14 + 2 unequal charges on the sphere S² with the inverse-cube repulsion 1/r³

16 classical particles lie on the unit sphere in ℝ³: 14 of kind A with charge q = 1 and 2 of kind B with charge q = 3. A pair at chord distance r has the energy qq′ times 1/r³. Enclose the lowest total energy E₀.

Bounds are rounded outwards (lower ones down, upper ones up). Unless stated otherwise, gaps come from the printed bounds, and shares of the gap are rounded so that they add up.

With t = x·y = 1 − r²/2, two unit charges have f(t) = 1/(2 − 2t)^(3/2). The zonal polynomials of S² are P₁ = t, P₂ = (3t² − 1)/2, P₃ = (5t³ − 3t)/2, P₄ = (35t⁴ − 30t² + 3)/8, … By the addition theorem, Σ_ij z_i z_j P_k(t_ij) ≥ 0 for any weights z.

First take z = q. Then any h = Σ c_k P_k ≤ f with c₁, c₂, … ≥ 0 gives E₀ ≥ [400c₀ − 32h(1)]/2, as Σq = 20 and Σq² = 32. That is the Delsarte–Yudin problem for M = 25/2 ≈ 12.5 equal particles. If their low multipoles vanished, a particle's partners would have Σ t^j = M⟨t^j⟩ − 1, with the uniform average ⟨t^j⟩, that is −1, 3.1667, −1, 1.5, −1, 0.7857, … The best h of degree m touches f at the nodes t of their Gauss or Radau rule, with weights w, and proves 16 Σ w f. The table uses the unrounded t and w.
m | t (w) | f(t) | lower bound
1 | −2/23 (11.5) | 0.3120 | 57.4
2 | −1 (2.8), 0.206 (8.7) | 0.1250, 0.5000 | 75.2
3 | −0.636 (5.41), 0.401 (6.09) | 0.1690, 0.7622 | 88.8
4 | −1 (1.08), −0.432 (5.3), 0.463 (5.12) | 0.1250, 0.2063, 0.8981 | 93.2
5 | −0.936 (1.49), −0.390 (5.01), 0.469 (5) | 0.1312, 0.2157, 0.9144 | 93.5

A single h touches f at the same t for all pairs, whatever their charges. Instead give pairs of the kinds a and b their own h_ab = c_ab + Σ G_k[a, b] P_k ≤ f. If the matrices G_k are positive semidefinite, each multipole term T_k = ½ Σ_ij q_i q_j G_k[a_i, a_j] P_k(t_ij) is nonnegative, and E is a constant plus Σ_pairs qq′(f − h_ab) + Σ T_k. A certificate of degree 4, checked in interval arithmetic, is
h_AA = 0.8569 + 1.595 P₁ + 1.428 P₂ + 0.919 P₃ + 0.354 P₄
h_AB = 0.7277 + 1.165 P₁ + 0.875 P₂ + 0.437 P₃ + 0.121 P₄
h_BB = 0.6049 + 0.851 P₁ + 0.537 P₂ + 0.208 P₃ + 0.042 P₄
The G_k pass an exact positivity test, with determinants 0.00012, 0.0012, 0.00018, 0.00023. The constant is qq′c_ab for each pair, less ½q² Σ_k G_k[a, a] for each particle:
E₀ ≥ 91 × 0.8569 + 84 × 0.7277 + 9 × 0.6049 − 7 × 4.296 − 9 × 1.638 = 99.7348.

Semidefinite programs give the best certificates. The middle columns are the dual optimum's nearest shell with at least 0.05 partners, as t (partners), and are uncertified.
degree | A around A | A around B | B around B | lower bound | seconds
1 | −0.03 (13) | −0.129 (14) | −0.239 (1) | 57.8 | 0.08
2 | 0.284 (9.35) | 0.146 (12.21) | −1 (1) | 76.6 | 0.1
4 | 0.584 (5.17) | 0.379 (7.29) | 0.08 (0.12) | 99.80 | 0.2
5 | 0.623 (4.34) | 0.409 (7) | −1 (1) | 102.97 | 0.2
6 | 0.622 (4.26) | 0.451 (6.14) | −0.549 (0.6) | 103.679 | 0.2
10 | 0.624 (4.23) | 0.452 (6.1) | −0.521 (1) | 103.773 | 0.5
18 | 0.625 (4.2) | 0.453 (6.1) | −0.514 (1) | 103.799 | 0.9

The best of 800 numerical descents (point group C2v) has its nearest pairs in these ranges (up to four in a row).
pairs | t (partners) | energy of all such pairs
A around A | 0.7 to 0.56 (4.29), 0.06 to −0.03 (1.71), −0.12 to −0.27 (3), −0.34 (0.57) | 60.319
A around B | 0.47 to 0.45 (6), −0.17 (1), −0.24 (2), −0.33 (2) | 42.147
B around B | −0.43 (1) | 1.859
So 103.799 ≤ E₀ ≤ 104.325. Relative to the upper bound, the gap is 10% with a single h of degree 5, and with matrices 45% at degree 1, 27% at 2, 4.3% at 4, 1.3% at 5, 0.62% at 6, 0.53% at 10 and 0.50% at 18.

From unrounded values, the last gap comes from f − h on AA pairs (58%), T₄ (9%), T₃ (7%), T₆ (4%) and other terms, each no larger (22% in all). In the degree-18 certificate, the top eigenvectors of G₁, G₂, …, times the charges, weight a B 2.03, 1.67, 1.26, 0.73, 0.12, −1.06 times as much as an A, against the charge ratio 3.